A one-dimensional cluster A₅B with contact forces

The real line holds five bosons A of mass 1 and one particle B of mass 1. H = Σpᵢ²/2mᵢ + Σgᵢⱼδ(xᵢ − xⱼ) over 15 pairs (ħ = 1), where g(AA) = −1 and g(AB) = −4. Is A₅B stable, and where is the bottom E of its spectrum?

Decimal bounds, including those on the margin of stability, are rounded outwards (lower ones down, upper ones up). Percentages come from the printed bounds.

A pair of reduced mass μ has the cusp exp(−κ|x|), with κ = −μg: κ(AA) = 1 × 1/2 = 1/2 and κ(AB) = 4 × 1/2 = 2. So A₂ is bound at −½ × 1/2 × 1 = −1/4 and AB is bound at −½ × 2 × 4 = −4.

Hall–Post: the internal kinetic energy is the sum of the pairs' relative ones with weights (mᵢ + mⱼ)/6, and each weight divides that pair's energy. That gives E ≥ −10 × (1/4)/(1/3) − 5 × 4/(1/3) = −135/2 = −67.5000.

Barta: E is at least the least Hψ/ψ of any positive ψ. The product ψ of the 15 cusps cancels every δ, and decays in each gap at the rate a = Σκ of the pairs spanning it. With vᵢ = −∂ᵢ ln ψ/mᵢ, the three orderings up to reflection have
ordering | a | v | Hψ/ψ = −Σ½mv² | probability
AAAAAB | 4, 7, 9, 10, 10 | −4, −3, −2, −1, 0, 10 | −8 − 9/2 − 2 − 1/2 − 50 = −65 | 14/99
AAAABA | 4, 7, 9, 10, 4 | −4, −3, −2, −1, 6, 4 | −8 − 9/2 − 2 − 1/2 − 18 − 8 = −41 | 35/99
AAABAA | 4, 7, 9, 7, 4 | −4, −3, −2, 2, 3, 4 | −8 − 9/2 − 2 − 2 − 9/2 − 8 = −29 | 50/99
The least value, in AAAAAB, proves E ≥ −65. The probabilities go as 1/Πa, and averaging gives E ≤ −115/3 ≤ −38.3333.

The v need not be a gradient. Squaring ∂ᵢ + mᵢvᵢ proves E ≥ −max Σ½mv² whenever the separation speeds of two neighbours, before and after their exchange, add up to at least −2g: 2 for AA and 8 for AB. The optimum rounds to this, with v reversed and negated in mirror images.
ordering | v | Σ½mv²
AAAAAB | −3.53, −2.53, −1.53, −0.53, 0.47, 7.66 | 40.19005
AAAABA | −4, −3, −2, −1, 4.59, 5.4 | 40.11405
AAABAA | −4.47, −3.47, −2.47, 1.53, 3.94, 4.94 | 40.1954
In AAABAA, for instance, AA has 2 × 1 = 2, AB has 4 + 4 = 8 with AABAAA and BA has 2.41 + 5.59 = 8 with AAAABA. Hence E ≥ −40.1954.

For an upper bound, let the rate in a gap depend freely on the two groups that it separates: a = 4.5 for A–A₄B, 8.4 for B–A₅, 7.6 for A₂–A₃B, 9.6 for AB–A₄ and 9.4 for A₃–A₂B.
ordering | probability | v | Σ½mv² | contacts Σga
AAAAAB | 0.1914 | −4.5, −3.1, −1.8, −0.2, 1.2, 8.4 | 52.57 | −4.5 − 7.6 − 9.4 − 9.6 − 33.6 = −64.7
AAAABA | 0.3573 | −4.5, −3.1, −1.8, −0.2, 5.1, 4.5 | 39.70 | −4.5 − 7.6 − 9.4 − 38.4 − 18 = −77.9
AAABAA | 0.4513 | −4.5, −3.1, −1.8, 1.8, 3.1, 4.5 | 33.10 | −4.5 − 7.6 − 37.6 − 30.4 − 4.5 = −84.6
The unrounded entries give E ≤ −39.2125, and sums of 3, 8 and 24 such functions, which lack in–out correlation between identical particles, give −39.2531, −39.3082 and −39.3289 (1.1 s).

Against E ≤ −39.3289, relative gaps are 72% for Hall–Post, 65% for Barta and 2.1% for the unrounded v, whose bound is −40.1654 (10 ms). Uncertified, the optimum's multipliers (and the trial state) give probability 0.398 (0.443) to AAABAA, 0.353 (0.359) to AAAABA and 0.249 (0.198) to AAAAAB, while ⟨δ⟩ is 2.03 (2.11) for AA and 3.00 (2.88) for AB.

The same bound on the fragments gives thresholds of at least −27.6981 for A + A₄B, at least −17.9167 for A₂ + A₃B, at least −10.8386 for A₃ + A₂B, −13/2 for AB + A₄ and −5 for B + A₅. So A₅B is stable, by at least 11.6308, or about 30% of |E|.